Certified correlations of the spin-½ Heisenberg chain of linked three-pointed stars

Each cell n ∈ ℤ has spins aₙ, bₙ, cₙ and dₙ of length ½ (ħ = 1), and

H = Σₙ [aₙ·bₙ + bₙ·cₙ + bₙ·dₙ + dₙ·aₙ₊₁].

Bound the mean of O = cₙ·dₙ, averaged over n, in every ground state, and then other correlations.

Bounds, including those on probabilities, are rounded outwards (lower ones down, upper ones up). Widths and probabilities come from the printed bounds.

The spectrum of O runs from −0.75 to 0.25. A matrix-product state of bond dimension χ = 48 has energy at most U = −1.7348 per cell. A ground state of H is a trial state for H + tΣₙO, so if that operator's energy is at least L(t), then t⟨O⟩ ≥ L(t) − U.

For t = 0.5, that operator is the sum of the translates of

K = 0.53 a₁·b₁ + 0.47 a₂·b₂ + b₁·c₁ + b₁·d₁ + d₁·a₂ + 0.5 c₁·d₁.

The sectors of K begin at −1.630 for total spin 0, −1.6792 for 1, −0.790 for 2 and 1.125 for 3. So ⟨O⟩ ≥ (−1.680 + 1.7348)/0.5 ≥ 0.109.

For t = −2, take

K = 0.65 a₁·b₁ + 0.35 a₂·b₂ + b₁·c₁ + b₁·d₁ + d₁·a₂ − 2 c₁·d₁.

The sectors of K begin at −2.105 for total spin 0, −2.2022 for 1, −1.393 for 2 and 0.5 for 3. So ⟨O⟩ ≤ (−2.203 + 1.7348)/(−2) ≤ 0.235.

Averaged over translations, any state's density matrix on the consecutive sites a₁, b₁, c₁, d₁, a₂, b₂, c₂, d₂, a₃, b₃, c₃ (written a₁…c₃) has equal marginals on its first and last seven spins. Minimizing the energy over all such matrices, at round values of t picked with hindsight from the optimization below, gives:

t | L(t) | ⟨O⟩
−0.5 | −1.837 | ≤ 0.205
−0.2 | −1.7752 | ≤ 0.202
−0.1 | −1.7556 | ≤ 0.208
0.1 | −1.7185 | ≥ 0.163
0.2 | −1.7013 | ≥ 0.167
0.5 | −1.658 | ≥ 0.153

With t optimized for each side, and shown rounded, the interval closes as follows. Each row rests on separate certificates, which are not printed. Widths are fractions of the operator's spectral range.

best cluster tried of each length, by L(0) | L(0) | best t (lower, upper) | ⟨O⟩ | width | time
a₁…a₂ | −1.855 | 0.75, −14 | −0.115 to 0.25 | 37% | 0.2 s
a₁…b₂ | −1.763 | 0.6576, −1.7 | 0.115 to 0.234 | 12% | 0.04 s
a₁…c₂ | −1.751 | 0.439, −1.25 | 0.141 to 0.231 | 9.0% | 0.06 s
a₁…d₂ | −1.751 | 0.515, −1.25 | 0.144 to 0.231 | 8.7% | 0.1 s
c₁…c₃ | −1.7396 | 0.296, −0.464 | 0.160 to 0.213 | 5.3% | 0.2 s
c₁…d₃ | −1.7376 | 0.23, −0.32 | 0.164 to 0.206 | 4.2% | 0.6 s
a₁…c₃ | −1.7367 | 0.19, −0.25 | 0.167 to 0.202 | 3.5% | 3 s

Without any U, a₁…c₃ allows −0.75 to 0.25; with U = −0.99999 (χ = 1), −0.640 to 0.25; with U = −1.645 (χ = 2), 0.016 to 0.25; with U = −1.728 (χ = 4), 0.144 to 0.217.

The same method bounds other means. The last two columns, from the density matrix that gives L(0) and from the trial state, are uncertified.

operator | spectral range | proved on a₁…c₃ | width | at L(0) | trial state
aₙ·bₙ | 1 | −0.292 to −0.226 | 6.6% | −0.259 | −0.254
bₙ·cₙ | 1 | −0.629 to −0.576 | 5.3% | −0.604 | −0.608
dₙ·aₙ₊₁ | 1 | −0.638 to −0.591 | 4.7% | −0.615 | −0.618
cₙ·dₙ | 1 | 0.167 to 0.202 | 3.5% | 0.186 | 0.183
cₙ·aₙ₊₁ | 1 | −0.252 to −0.186 | 6.6% | −0.219 | −0.216
dₙ·bₙ₊₁ | 1 | 0.150 to 0.185 | 3.5% | 0.168 | 0.164
aₙ·dₙ | 1 | 0.068 to 0.122 | 5.4% | 0.096 | 0.087
aₙ·aₙ₊₁ | 1 | −0.122 to −0.060 | 6.2% | −0.091 | −0.081
bₙ·bₙ₊₁ | 1 | −0.106 to −0.050 | 5.6% | −0.078 | −0.068

These averages over n have consequences. The spins bₙ and cₙ are entangled for at least some n, as −0.576 < −0.25, the limit for separable states, and form a singlet with mean probability 82.6 to 87.9%. The spins dₙ and aₙ₊₁ are entangled for at least some n, as −0.591 < −0.25, and form a singlet with mean probability 84.1 to 88.8%.